Bound states of a network with ten attractive vertices and two leads

The wires are AB, BE, EF, FI, GH, JK, JL of length 1; AC, CD, DG, FH, IJ, KM of length 2. Half-infinite leads start at C and H. A continuous ψ has the energy ∫ψ′² + Σαψ(vertex)², with α = −3 at C, D, G, K and M; α = −2 at A, E, F, I and J; α = 2 at B, H and L. Count the levels λ = −κ² below the continuum, and bound them.

Bounds on λ and κ are rounded outwards (lower ones down, upper ones up), and for the supersolution κ coth κℓ is rounded down and κ/sinh κℓ up. Percentages and factors come from the printed bounds, and are rounded up.

For given vertex values, named after the vertices, the least energy is approached with ψ linear on the wires and nearly constant on the leads:

−A²/2 + 4B² − 2C² − 2D² + F²/2 − 3G²/2 + 7H²/2 − I²/2 + J²/2 − 3K²/2 + 3L² − 5M²/2 − 2AB − AC − 2BE − CD − DG − 2EF − FH − 2FI − 2GH − IJ − 2JK − 2JL − KM
= 3(L − J/3)² − (5/2)(M + K/5)² − (7/5)(K + 5J/7)² + (37/42)(J − 21I/37)² − (29/37)(I + 37F/29)² − (1/2)(A + 2B + C)² + 6(B + C/6 − E/6)² − (5/3)(C + 3D/10 − E/10)² − (37/20)(D + E/37 + 10G/37)² − (11/74)(E + 74F/11 − G/11)² + (5425/638)(F − 58G/5425 − 319H/5425)² − (7403/5425)(G + 5454H/7403)² + (31176/7403)H².

With eight negative squares, there are exactly eight negative levels.

Cutting every wire at its midpoint lowers all levels, and forcing ψ = 0 at a vertex's neighbours raises the lowest. Either way, each attractive vertex is left at the centre of a star, whose κ solves one equation.

vertex | cut star | pinned star
A, I | κ[tanh(κ/2) + tanh(κ)] = 2, κ ≤ 1.362 | κ[coth(κ) + coth(2κ)] = 2, κ ≥ 0.742
C | κ[1 + 2 tanh(κ)] = 3, κ ≤ 1.141 | κ[1 + 2 coth(2κ)] = 3, κ ≥ 0.972
D | κ[2 tanh(κ)] = 3, κ ≤ 1.622 | κ[2 coth(2κ)] = 3, κ ≥ 1.49
E | κ[2 tanh(κ/2)] = 2, κ ≤ 1.544 | unbound: Σ1/ℓ = 2 ≥ 2
F, J | κ[2 tanh(κ/2) + tanh(κ)] = 2, κ ≤ 1.107 | unbound: Σ1/ℓ = 5/2 ≥ 2
G, K | κ[tanh(κ/2) + tanh(κ)] = 3, κ ≤ 1.803 | κ[coth(κ) + coth(2κ)] = 3, κ ≥ 1.4
M | κ[tanh(κ)] = 3, κ ≤ 3.015 | κ[coth(2κ)] = 3, κ ≥ 2.99

So −9.10 ≤ λ₁ ≤ −8.94.

For given vertex values, the least energy plus κ²∫ψ² is a quadratic form. Its matrix Q has the diagonal α + κ×(leads) + Σκ coth κℓ and the off-diagonals −κ/sinh κℓ. At κ = 3.01, (κ coth κℓ, κ/sinh κℓ) is (3.024, 0.298) for ℓ = 1; (3.010, 0.015) for ℓ = 2. Rounded down and applied to (1, 1, 1, 1, 1, 1, 1, 1, 1, 1, 1, 1, 20), Q gives

A: 4.034×1 − 0.298×1 − 0.015×1 = 3.721
B: 8.048×1 − 0.298×(1 + 1) = 7.452
C: 6.030×1 − 0.015×(1 + 1) = 6
D: 3.020×1 − 0.015×(1 + 1) = 2.99
E: 4.048×1 − 0.298×(1 + 1) = 3.452
F: 7.058×1 − 0.298×(1 + 1) − 0.015×1 = 6.447
G: 3.034×1 − 0.015×1 − 0.298×1 = 2.721
H: 11.044×1 − 0.015×1 − 0.298×1 = 10.731
I: 4.034×1 − 0.298×1 − 0.015×1 = 3.721
J: 7.058×1 − 0.015×1 − 0.298×(1 + 1) = 6.447
K: 3.034×1 − 0.298×1 − 0.015×20 = 2.436
L: 5.024×1 − 0.298×1 = 4.726
M: 0.010×20 − 0.015×1 = 0.185

Such a positive vector with no negative row (a supersolution) makes Q positive semidefinite, so λ₁ ≥ −9.0601. In general Q has one negative pivot for each level below −κ². Take the pivots from A to M.

At κ = 3.001 they are 4.02, 8.01, 6.00, 3.00, 4.02, 7.01, 3.02, 11.0, 4.00, 7.03, 3.00, 5.00, 0.00096, and at 3 the negative one is M's −3.7×10⁻⁵, so −9.0061 ≤ λ₁ ≤ −9.0000.
At κ = 1.552 they are 1.26, 5.02, 1.65, 0.105, 1.30, 2.59, 0.070, 0.042, 1.04, 2.94, 0.095, 3.26, −1.66, and at 1.551 the negative ones are H's −0.59 and M's −1.7, so −2.4088 ≤ λ₂ ≤ −2.4056.
At κ = 1.504 they are 1.17, 4.90, 1.51, 0.0080, 1.22, 2.43, −2.61, 6.86, 0.968, 2.81, −0.0044, 10.5, 0.178, and at 1.503 the negative ones are G's −3.6, K's −0.0065 and M's −0.047, so −2.2621 ≤ λ₃ ≤ −2.2590.
At κ = 1.382 they are 0.961, 4.57, 1.13, −0.241, 1.02, 1.99, 0.088, 0.095, 0.648, 2.48, −0.260, 3.53, −1.50, and at 1.381 the negative ones are D's −0.24, H's −0.092, K's −0.26 and M's −1.5, so −1.9100 ≤ λ₄ ≤ −1.9071.
At κ = 1.174 they are 0.618, 3.80, 0.460, −0.720, 0.668, 1.08, −0.311, 7.80, 0.014, −1.56, 0.032, −1.57, 2.15, and at 1.173 the negative ones are D's −0.72, G's −0.31, J's −3.6, K's −0.21 and M's −1.6, so −1.3783 ≤ λ₅ ≤ −1.3759.
At κ = 1.039 they are 0.408, 2.94, −0.088, −0.065, 4.04, 1.57, −0.502, 7.04, 0.039, −0.042, 16.1, 2.72, −1.96, and at 1.038 the negative ones are C's −0.093, D's −0.11, G's −0.50, J's −28, K's −0.57 and M's −1.8, so −1.0796 ≤ λ₆ ≤ −1.0774.
At κ = 0.789 they are 0.059, −9.53, 0.419, −1.56, −0.00086, 946, −0.855, 5.73, 0.065, −0.512, 0.651, 0.897, −3.09, and at 0.788 the negative ones are B's −9.8, D's −1.6, E's −0.0059, G's −0.86, J's −0.71, L's −1.9 and M's −0.91, so −0.6226 ≤ λ₇ ≤ −0.6209.
At κ = 0.585 they are −0.179, 9.22, −0.582, −1.30, 0.225, −3.04, −1.05, 5.36, 0.113, −0.496, 0.621, −0.305, 1.90, and at 0.584 the negative ones are A's −0.18, C's −0.58, D's −1.3, F's −3.1, G's −1.1, J's −0.56, L's −1.4 and M's −0.99, so −0.3423 ≤ λ₈ ≤ −0.3410.

Against those upper bounds, κ² of the deepest cut stars overstates the binding energies by at most 1.1%, 36%, 44%, 38%, 74%, 73%, a factor of 3.0 and a factor of 3.9, and the supersolution, with κ set just above the numerical ground state's, overstates the first by at most 0.67%.